Four strictly correlated electrons in a row of three model atoms

On a continuous line, the density ρ is a sum of normalized peaks, with weights 1 for exp(−3|x|), 2 for exp(−2|x − 6|) and 1 for exp(−|x − 11|). Pairs at distance d repel with w = 1/d. V is the least mean repulsion of any plan, a joint distribution of the four positions with density ρ.

Bounds on the repulsion are rounded outwards (lower ones down, upper ones up), but the terms of a sum to the nearest. Gaps come from the printed numbers.

Let N(x) be the mean number to the left of x. For falling, convex w, Seidl's plan is optimal (Colombo, De Pascale and Di Marino): draw t uniformly from (0, 1), and put the electrons where N(x) = t, t + 1, t + 2 and t + 3. It keeps the count in every interval as steady as whole numbers allow. Here the electrons' territories meet at x = 2.23, 6.00 and 7.90.

To bound its energy, cut t into K equal slices. Since w is convex, a pair's mean repulsion in a slice is at least w at its mean distance (Jensen), and at most the chord of w there, drawn across all distances that the positions' ranges allow (w at the least, if they are unbounded). For K = 5, with the chords from unrounded positions:
t | ranges of the positions | mean positions | repulsion ≥ | ≤
0 to 0.2 | −∞ to −0.31, 2.23 to 5.19, 6.00 to 6.11, 7.90 to 10.09 | −0.64, 4.69, 6.05, 9.25 | 0.188 + 0.149 + 0.101 + 0.735 + 0.219 + 0.313 ≥ 1.70 | 2.39
0.2 to 0.4 | −0.31 to −0.07, 5.19 to 5.54, 6.11 to 6.25, 10.09 to 10.78 | −0.18, 5.39, 6.18, 10.47 | 0.180 + 0.157 + 0.094 + 1.266 + 0.197 + 0.233 ≥ 2.12 | 2.26
0.4 to 0.6 | −0.07 to 0.07, 5.54 to 5.74, 6.25 to 6.45, 10.78 to 11.22 | 0.000, 5.648, 6.345, 11.000 | 0.177 + 0.158 + 0.091 + 1.435 + 0.187 + 0.215 ≥ 2.26 | 2.39
0.6 to 0.8 | 0.07 to 0.31, 5.74 to 5.89, 6.45 to 6.79, 11.22 to 11.92 | 0.177, 5.818, 6.601, 11.530 | 0.177 + 0.156 + 0.088 + 1.277 + 0.175 + 0.203 ≥ 2.07 | 2.21
0.8 to 1 | 0.31 to 2.23, 5.89 to 6.00, 6.79 to 7.90, 11.92 to ∞ | 0.64, 5.94, 7.17, 12.92 | 0.189 + 0.153 + 0.081 + 0.813 + 0.143 + 0.174 ≥ 1.55 | 1.87

Averaging over the slices, with the last upper bound standing for V in gap/V:
K | V ≥ | V ≤ | gap/V | time
1 | 1.85 | no bound | – | 0.02 s
2 | 1.86 | 3.48 | 82% | 0.01 s
5 | 1.940 | 2.224 | 14% | 0.03 s
20 | 1.9678 | 1.9944 | 1.3% | 0.1 s
100 | 1.97041 | 1.97248 | 0.11% | 0.6 s
500 | 1.970591 | 1.970771 | 0.0091% | 3 s

The dual certificate is the Kantorovich potential u, whose slope at x is the leftward force from the other electrons when one is at x. With u(−∞) = 0, uncertified and from unrounded positions:
x | ρ | N(x) | the others | u′ | u
−1 | 0.075 | 0.025 | 4.1, 6.0, 8.3 | 0.07 | 0.53
0 | 1.5 | 0.500 | 5.7, 6.3, 11.0 | 0.06 | 0.60
1 | 0.075 | 0.975 | 6.0, 7.6, 14.0 | 0.07 | 0.66
2 | 0.0045 | 0.999 | 6.0, 7.9, 17.4 | 0.10 | 0.74
3 | 0.0053 | 1.003 | −1.8, 6.0, 7.9 | 0.11 | 0.83
4 | 0.037 | 1.019 | −1.1, 6.0, 8.2 | 0.27 | 1.00
5 | 0.27 | 1.137 | −0.4, 6.1, 9.7 | 0.88 | 1.49
6 | 2.0 | 2.003 | −1.7, 3.1, 7.9 | 0.12 | 2.98
7 | 0.28 | 2.874 | 0.5, 5.9, 12.4 | −0.86 | 1.52
8 | 0.062 | 3.007 | −1.4, 3.5, 6.0 | −0.31 | 1.05
9 | 0.073 | 3.065 | −0.7, 4.6, 6.0 | −0.18 | 0.81
10 | 0.18 | 3.184 | −0.3, 5.1, 6.1 | −0.12 | 0.67
11 | 0.50 | 3.500 | 0.0, 5.7, 6.3 | −0.09 | 0.57
12 | 0.18 | 3.816 | 0.3, 5.9, 6.8 | −0.07 | 0.49
13 | 0.068 | 3.932 | 0.7, 6.0, 7.3 | −0.06 | 0.42
14 | 0.025 | 3.975 | 1.0, 6.0, 7.6 | −0.05 | 0.37

Moving the peaks, with their shapes fixed (K = 200):
centres | V ≥ | V ≤
0, 3, 5.5 | 2.89982 | 2.90066
0, 4.5, 8.25 | 2.28131 | 2.28197
0, 9, 16.5 | 1.67216 | 1.67303
0, 12, 22 | 1.52935 | 1.53033